Pairing of 10 active electrons in levels of a periodic 4×6 tight-binding lattice: quasi-spin bounds

The model keeps six levels at ε = 0, 1, 2, 3, 4, 5 (in model units), with room for Ω = 1, 2, 2, 6, 2, 6 time-reversed pairs. All 10 electrons are paired (seniority 0). With p_j pairs in level j, and S₊ = Σ S_j₊ creating a pair in any state,
H = 2 p₂ + 4 p₃ + 6 p₄ + 8 p₅ + 10 p₆ − G S₊S₋, G = 0.4.
Bound the lowest energy E in this sector.

Bounds are rounded outwards (lower ones down, upper ones up), and the terms that go into them to the safe side. Gaps come from the printed numbers, unless stated otherwise.

The levels are quasi-spins 1/2, 1, 1, 3, 1, 3, with S_j₊S_j₋ = p_j(Ω_j − p_j + 1). The Fermi sea p = (1, 2, 2, 0, 0, 0) gives E ≤ 12 − 0.4·(1·1 + 2·1 + 2·1) = 10. The total quasi-spin is ≤ 19/2, so its Casimir gives S₊S₋ ≤ 5·15 = 75 and E ≥ 12 − 0.4·75 = −18. The state φ that attains 75 fills each level to 5/19, and has energy (5/19)·124 − 30 ≤ 2.64.

Cauchy–Schwarz. With weights w = 0.11, 0.16, 0.16, 0.26, 0.09, 0.22 of sum 1, S₊S₋ ≤ Σ S_j₊S_j₋/w_j, so H ≥ Σ f_j(p_j) with convex f_j:
f₁ = −(0.4/0.11) p(2 − p), increments −3.64
f₂ = 2 p − (0.4/0.16) p(3 − p), increments −3.00, 2.00
f₃ = 4 p − (0.4/0.16) p(3 − p), increments −1.00, 4.00
f₄ = 6 p − (0.4/0.26) p(7 − p), increments −3.23, −0.15, 2.92, 6.00, 9.08, 12.15
f₅ = 8 p − (0.4/0.09) p(3 − p), increments −0.89, 8.00
f₆ = 10 p − (0.4/0.22) p(7 − p), increments −0.91, 2.73, 6.36, 10.00, 13.64, 17.27
The 5 smallest increments end at −0.91 (next: −0.89) and give p = (1, 1, 1, 1, 0, 1), so E ≥ −3.637 − 3 − 1 − 3.231 + 0 − 0.91 ≥ −11.78.

Pair vibrations (RPA). Close the lowest two levels, with three pairs and energy 4. Let b = S_j₋/√Ω_j above and S_j₊/√Ω_j below. Then b†b is at most the number of excitations and [b, b†] ≤ 1, so Bogoliubov's sum of squares for true bosons, if stable, still bounds H from below. Give the bosons the coupling 0.13, and bound the other 0.27 of G by the Casimir. The modes solve
1/z + 2/(z − 2) + 2/(4 − z) + 6/(6 − z) + 2/(8 − z) + 6/(10 − z) = 1/0.13.
At z = 3.089 the left side is at most 0.32373 + 1.83655 + 2.19539 + 2.06115 + 0.40725 + 0.86819 < 1/0.13, so this chemical potential is stable, and the roots below that are ≤ 0.158 and 2.746. Their shifts from the closed levels give the zero-point energy, and the two extra pairs count at the chemical potential, so E ≥ 4 + 2·3.089 − (0.158 − 0) − (2.746 − 2) − 0.27·75 ≥ −10.98.

Two-level pieces. Write H as a sum of five pieces, each with one step of the spectrum and a share of G, so that E is at least the sum of their minima. With q pairs above level k, a piece is tridiagonal in q, for two quasi-spins that Perron–Frobenius makes maximal.
k | piece | quasi-spins | q | lowest ≥
1 | 2 q − 0.004 S₊S₋ | 1/2, 9 | 4 to 5 | 7.755
2 | 2 q − 0.104 S₊S₋ | 3/2, 8 | 2 to 5 | −0.720
3 | 2 q − 0.128 S₊S₋ | 5/2, 7 | 0 to 5 | −3.692
4 | 2 q − 0.096 S₊S₋ | 11/2, 4 | 0 to 5 | −4.728
5 | 2 q − 0.068 S₊S₋ | 13/2, 3 | 0 to 5 | −3.652
Piece 1 has diagonal (7.756, 9.72) and off-diagonal −0.004·(√70). Shifted by −7.755, its pivots are 0.00100, 0.85 > 0.
Piece 2 has diagonal (0.568, 1.216, 2.28, 3.76) and off-diagonal −0.104·(√126, √208, √180). Shifted by 0.720, its pivots are 1.29, 0.878, 0.437, 0.029 > 0.
Piece 3 has diagonal (−0.64, −0.816, −0.48, 0.368, 1.728, 3.6) and off-diagonal −0.128·(√70, √208, 18, √352, √250). Shifted by 3.692, its pivots are 3.05, 2.50, 1.85, 1.19, 0.570, 0.10 > 0.
Summing all five, E ≥ −5.04.

Barta. No off-diagonal element of H is positive, so E is at least the least local energy Hψ/ψ of any ψ > 0. With the amplitude Π x_j^p_j on each placement of the 5 pairs, Hψ/ψ = Σ 2ε_j p_j − G[5 + (Σ p_j/x_j)(Σ (Ω_j − p_j) x_j)]. For x = 1, 0.813, 0.608, 0.425, 0.341, 0.287, the five lowest of the 136 fillings p and the highest are
(0, 0, 0, 5, 0, 0): 30 − 0.4·(5 + 11.765·6.671) ≥ −3.40
(1, 0, 0, 4, 0, 0): 24 − 0.4·(5 + 10.412·6.096) ≥ −3.39
(1, 2, 0, 2, 0, 0): 16 − 0.4·(5 + 8.166·5.32) ≥ −3.38
(1, 2, 2, 0, 0, 0): 12 − 0.4·(5 + 6.75·4.954) ≥ −3.38
(0, 0, 0, 3, 2, 0): 34 − 0.4·(5 + 12.924·6.839) ≥ −3.36
(0, 1, 2, 0, 0, 2): 30 − 0.4·(5 + 11.4882·6.193) ≥ −0.46
So E ≥ −3.40.

The projected BCS state (S₁₊ + 0.74 S₂₊ + 0.54 S₃₊ + 0.4 S₄₊ + 0.31 S₅₊ + 0.25 S₆₊)⁵|0⟩/5! has a squared norm of about 3.46, the t⁵ coefficient of (1 + t) (1 + 0.5476 t)² (1 + 0.2916 t)² (1 + 0.16 t)⁶ (1 + 0.0961 t)² (1 + 0.0625 t)⁶. It has ⟨p⟩ ≈ 0.700, 1.10, 0.763, 1.47, 0.319, 0.649 and, from unrounded values, Σ 2ε_j⟨p_j⟩ ≤ 23.10324 and ⟨S₊S₋⟩ ≥ 63.40701, so E ≤ 23.10324 − 0.4·63.40701 ≤ −2.2595. Barta's least and greatest local energies Hψ/ψ for a converged ψ > 0 (136 components, 20 ms) give −2.2692 ≤ E ≤ −2.2691, with ⟨p⟩ ≈ 0.706, 1.12, 0.766, 1.46, 0.314, 0.639. That upper bound is a gain of 12.2691 on the sea, of which this projected state misses 0.078%.

The column G = 0.4 gives the gap from each lower bound above to −2.2691, as a share of that gain. The other two use their own gains, and retuned, unrounded bounds.
method | G = 0.1 | G = 0.4 | G = 1.6 | time
Casimir | 2291% | 128% | 21% | <1 ms
Cauchy–Schwarz | 639% | 78% | 31% | 50 ms
bosons | 123% | 71% | 13% | 0.1 s
two-level pieces | 355% | 23% | 0.97% | 0.1 s
Barta | 181% | 9.2% | 0.34% | 30 ms